Ising model on the two-layer bcc(110) film, with J₁, J₁′, J₂, J₂′, J₃′ and h

The infinite two-layer bcc(110) film consists of the integer points (x, y, z) with z = 0 or 1 and x + y + z even, with metric R² = x² + 2y² + 2z². Each site has a spin σ = ±1, and H = Σ J σᵢσⱼ − Σ h σᵢ, counting each pair once, with couplings labelled by symmetry class.

class | R² | example | pairs per site
1 | 3 | (0,0,0) to (1,1,0), Δz = 0 | 2
1′ | 3 | (0,0,0) to (1,0,1), Δz = ±1 | 1
2 | 4 | (0,0,0) to (0,1,1), Δz = ±1 | 1
2′ | 4 | (0,0,0) to (2,0,0), Δz = 0 | 1
3′ | 8 | (0,0,0) to (0,2,0), Δz = 0 | 1

Bound the ground-state energy per site, E₀, for (J₁, J₁′, J₂, J₂′, J₃′, h) = (10, 6, 3, 4, 9, 22), (5, 5, 3, −1, 2, 31), (10, 6, 3, 7, 4, 52) and (3, 1, 2, 1, 2, 13).

With spatial averages M = ⟨σ⟩ and C = ⟨σᵢσⱼ⟩, the energy per site is E = 2J₁C₁ + J₁′C₁′ + J₂C₂ + J₂′C₂′ + J₃′C₃′ − hM. An inequality that holds in every state of a small cluster can be averaged over all the cluster's symmetry images. That makes it a linear constraint on these moments in any configuration, periodic or not. Below, a, b, c, … are the values on a cluster's sites, in order, and brackets give the classes of their pairs. Each step adds a constraint that the last optimum violates, and minimizes E again. The steps were picked from a wider search, with the final certificate known.

For (10, 6, 3, 4, 9, 22), E = −22M + 20C₁ + 6C₁′ + 3C₂ + 4C₂′ + 9C₃′. Term by term, E ≥ −64 at the moments (M, C₁, C₁′, C₂, C₂′, C₃′) = (1, −1, −1, −1, −1, −1).
On the pair a (0,0,0), b (1,1,0) [in class 1], L₁ = ⟨(1−a)(1−b)⟩ = 1 − 2M + C₁ ≥ 0. It was −2 at the last optimum; now linear programming gives E ≥ −42 at (0, −1, −1, −1, −1, −1).
On the triangle a (0,0,0), b (1,1,0), c (0,2,0) [ab, bc in class 1; ac in 3′], ⟨(a+b+c)²⟩ = 3 + 4C₁ + 2C₃′ ≥ 1, as the sum is odd, so L₂ = 1 + 2C₁ + C₃′ ≥ 0. It was −2; now E ≥ −33 at (1/2, 0, −1, −1, −1, −1).
On (0,0,0), (2,0,0) [in class 2′], L₃ = ⟨(1−a)(1−b)⟩ = 1 − 2M + C₂′ ≥ 0. It was −1; now E ≥ −29 at (1/2, 0, −1, −1, 0, −1).
On (0,0,0), (0,2,0) [in class 3′], L₄ = ⟨(1−a)(1−b)⟩ = 1 − 2M + C₃′ ≥ 0. It was −1; now E ≥ −82/3 at (1/3, −1/3, −1, −1, −1/3, −1/3).
On (0,0,0), (2,0,0), (1,0,1) [ac, bc in 1′; ab in 2′], (a+b+c)² ≥ 1 gives L₅ = 1 + 2C₁′ + C₂′ ≥ 0. It was −4/3; now E ≥ −70/3 at (1/3, −1/3, −1/3, −1, −1/3, −1/3).
On (0,0,0), (0,2,0), (0,1,1) [ac, bc in 2; ab in 3′], (a+b+c)² ≥ 1 gives L₆ = 1 + 2C₂ + C₃′ ≥ 0. It was −4/3; now E ≥ −64/3 at (1/3, −1/3, −1/3, −1/3, −1/3, −1/3).
On the tetrahedron a (0,0,0), b (1,1,0), c (1,0,1), d (0,1,1) [ab, cd in 1; ac, bd in 1′; ad, bc in 2], ⟨(a+b+c+d−1)²⟩ = 5 − 8M + 4C₁ + 4C₁′ + 4C₂ ≥ 1, so L₇ = 1 − 2M + C₁ + C₁′ + C₂ ≥ 0. It was −2/3; now E ≥ −58/3 at (1/3, −1/3, −1/3, 1/3, −1/3, −1/3).
On the rhombus a (1,−1,0), b (0,0,0), c (2,0,0), d (1,1,0) [ab, ac, bd, cd in 1; bc in 2′; ad in 3′], ⟨(a+b+c+d−1)²⟩ = 5 − 8M + 8C₁ + 2C₂′ + 2C₃′ ≥ 1, so L₈ = 2 − 4M + 4C₁ + C₂′ + C₃′ ≥ 0. It was −4/3; now E ≥ −16 at (1/3, −1/3, −1, 1, 1, −1/3).
The certificate is E + 16 = (7/2)L₂ + 3L₄ + (3/2)L₅ + 3L₇ + (5/2)L₈, in which no term is negative. From above, a search of periodic cells suggests σ = −1 only where 2x + y ≡ 0, 1 mod 5 (10-site cell). Per cell 12 of 20, 8 of 10, 4 of 10, 4 of 10 and 8 of 10 pairs are antiparallel, and the moments are (1/5, −1/5, −3/5, 1/5, 1/5, −3/5), so E₀ = −16.
Relative to the ordering energy (a uniformly random configuration’s energy minus this one’s), 16, the gap went 300%, 163%, 106%, 81%, 71%, 46%, 33%, 21%, 0, and dropping one constraint reopens it to 25% (L₂), 19% (L₄), 19% (L₅), 25% (L₇) or 21% (L₈). The simpler choice of σ = −1 only where y + z ≡ 0 mod 3 (6-site cell) has moments (1/3, −1/3, −1/3, 1/3, 1, −1/3), so the certificate's nonzero term is L₅ = 4/3, and it lies (3/2)·(4/3) = 2 above the lower bound.

For (5, 5, 3, −1, 2, 31), E = −31M + 10C₁ + 5C₁′ + 3C₂ − C₂′ + 2C₃′. With L₁ to L₈, E ≥ −22 at (1, 1, −1, 1, 1, 1).
On (0,0,0), (1,0,1) [in class 1′], L₉ = ⟨(1−a)(1−b)⟩ = 1 − 2M + C₁′ ≥ 0. It was −2; now E ≥ −18 at (1, 1, 1, −1, 1, 1).
On (0,0,0), (0,1,1) [in class 2], L₁₀ = ⟨(1−a)(1−b)⟩ = 1 − 2M + C₂ ≥ 0. It was −2; now E ≥ −33/2 at (1/2, 0, 0, 0, 1, 0).
The certificate is E + 33/2 = (31/4)L₁ + 2L₄ + (9/4)L₇ + (11/4)L₉ + (3/4)L₁₀ + (1 − C₂′). Take σ = −1 only where 2x + y ≡ 0 mod 4 (8-site cell). Per cell 8 of 16, 4 of 8, 4 of 8, 0 of 8 and 4 of 8 pairs are antiparallel, which matches the optimum, so E₀ = −33/2.
Relative to the ordering energy, 33/2, the gap went 33%, 9.1%, 0, and dropping one constraint reopens it to 33% (L₁), 12% (L₄), 9.1% (L₇), 33% (L₉) or 9.1% (L₁₀). For general couplings the multipliers are (4J₁ − 2J₁′ − 2J₂ − 2J₃′ + h)/4 on L₁, J₃′ on L₄, (4J₁ + 2J₁′ + 2J₂ + 2J₃′ − h)/4 on L₇, (2J₁′ + h − 4J₁ − 2J₂ − 2J₃′)/4 on L₉, (2J₂ + h − 4J₁ − 2J₁′ − 2J₃′)/4 on L₁₀ and −J₂′ on (1 − C₂′). Varying J₃′ alone, the proof holds for 0 ≤ J₃′ ≤ 7/2. Below 0 the structure is beaten by σ = −1 only where 2x + z ≡ 0 mod 4 (4-site cell), with moments (1/2, 0, 0, 0, 1, 1). Above 7/2 it is beaten by σ = −1 only where y + z ≡ 0 mod 3 (6-site cell), with moments (1/3, −1/3, −1/3, 1/3, 1, −1/3).

For (10, 6, 3, 7, 4, 52), E = −52M + 20C₁ + 6C₁′ + 3C₂ + 7C₂′ + 4C₃′. With L₁ to L₁₀, E ≥ −26 at (1/2, 0, 0, 0, 0, 0).
On a (1,−1,0), b (0,0,0), c (2,0,0), d (1,1,0), e (1,0,1) [ab, ac, bd, cd in 1; be, ce in 1′; ae, de in 2; bc in 2′; ad in 3′], ⟨(a+b+c+d+e−2)²⟩ = 9 − 20M + 8C₁ + 4C₁′ + 4C₂ + 2C₂′ + 2C₃′ ≥ 1, so L₁₁ = 4 − 10M + 4C₁ + 2C₁′ + 2C₂ + C₂′ + C₃′ ≥ 0. It was −1; now E ≥ −49/2 at (1/2, 0, 0, 1/2, 0, 0).
The certificate is E + 49/2 = (15/2)L₁ + (31/8)L₃ + (7/8)L₄ + (13/8)L₈ + 3L₉ + (3/2)L₁₁. Take σ = −1 only at (0,0,0), (0,3,1), with periods (2,2,0), (2,−2,0) (8-site cell). Per cell 8 of 16, 4 of 8, 2 of 8, 4 of 8 and 4 of 8 pairs are antiparallel, which matches the optimum, so E₀ = −49/2.
Relative to the ordering energy, 49/2, the gap went 6.1%, 0, and dropping one constraint reopens it to 31% (L₁), 21% (L₃), 4.8% (L₄), 8.8% (L₈), 6.1% (L₉) or 6.1% (L₁₁). As M = 1/2 − (1/2)L₁ − (1/8)L₃ − (1/8)L₄ + (1/8)L₈, any configuration within ε of E₀ has 1/2 − (1/7)ε ≤ M ≤ 1/2 + (1/13)ε.

For (3, 1, 2, 1, 2, 13), E = −13M + 6C₁ + C₁′ + 2C₂ + C₂′ + 2C₃′. With L₁ to L₁₁, E ≥ −19/3 at (1/3, −1/3, 1/3, −1/3, 1, −1/3).
On a (1,−1,0), b (0,0,0), c (2,0,0), d (1,1,0), e (0,2,0), f (2,2,0), g (1,3,0), k (1,0,1), l (0,1,1), m (2,1,1), o (1,2,1), add these lines, whose means follow the arrows:
  −3(l + m) − 4(a + b + c + e + f + g + k + o) − 6d → −44M
  2(ab + ac + bd + cd + de + df + eg + fg) + kl + km + lo + mo → 20C₁
  bk + ck + eo + fo → 4C₁′
  2(ak + go) + bl + cm + dk + do + el + fm → 10C₂
  bc + ef + lm → 3C₂′
  2(ad + dg) + be + cf + ko → 7C₃′
Over 2¹¹ states the least sum is −20, so L₁₂ = 20 − 44M + 20C₁ + 4C₁′ + 10C₂ + 3C₂′ + 7C₃′ ≥ 0. It was −8/3; now E ≥ −6 at (1/2, 0, 1/2, 0, 0, 0).
The certificate is E + 6 = L₁ + (1/2)L₄ + (3/8)L₈ + (1/4)L₁₀ + (1/4)L₁₁ + (1/8)L₁₂. Take σ = −1 only at (0,0,0), (1,0,1), with periods (2,2,0), (2,−2,0) (8-site cell). Per cell 8 of 16, 2 of 8, 4 of 8, 4 of 8 and 4 of 8 pairs are antiparallel, which matches the optimum, so E₀ = −6.
Relative to the ordering energy, 6, the gap went 5.6%, 0, and dropping one constraint reopens it to 17% (L₁), 8.9% (L₄), 5.6% (L₈), 1.7% (L₁₁) or 5.6% (L₁₂). Dropping just L₁₀ costs nothing. For general couplings the multipliers are (h − J₁′ − 2J₂ − 2J₂′ − 2J₃′)/2 on L₁, (2J₂′ + 2J₃′ + h − 4J₁ − J₁′ − 2J₂)/4 on L₄, (22J₂′ + h − 4J₁ − 9J₁′ − 2J₂ − 2J₃′)/16 on L₈, (2J₂ + 18J₂′ + 3h − 12J₁ − 11J₁′ − 6J₃′)/8 on L₁₀, (3J₁′ + 6J₂′ + h − 4J₁ − 2J₂ − 2J₃′)/8 on L₁₁ and (4J₁ + J₁′ + 2J₂ − 6J₂′ + 2J₃′ − h)/16 on L₁₂. Varying h alone, the proof holds for 37/3 ≤ h ≤ 15.

The searches whose results were kept took 0.8 s.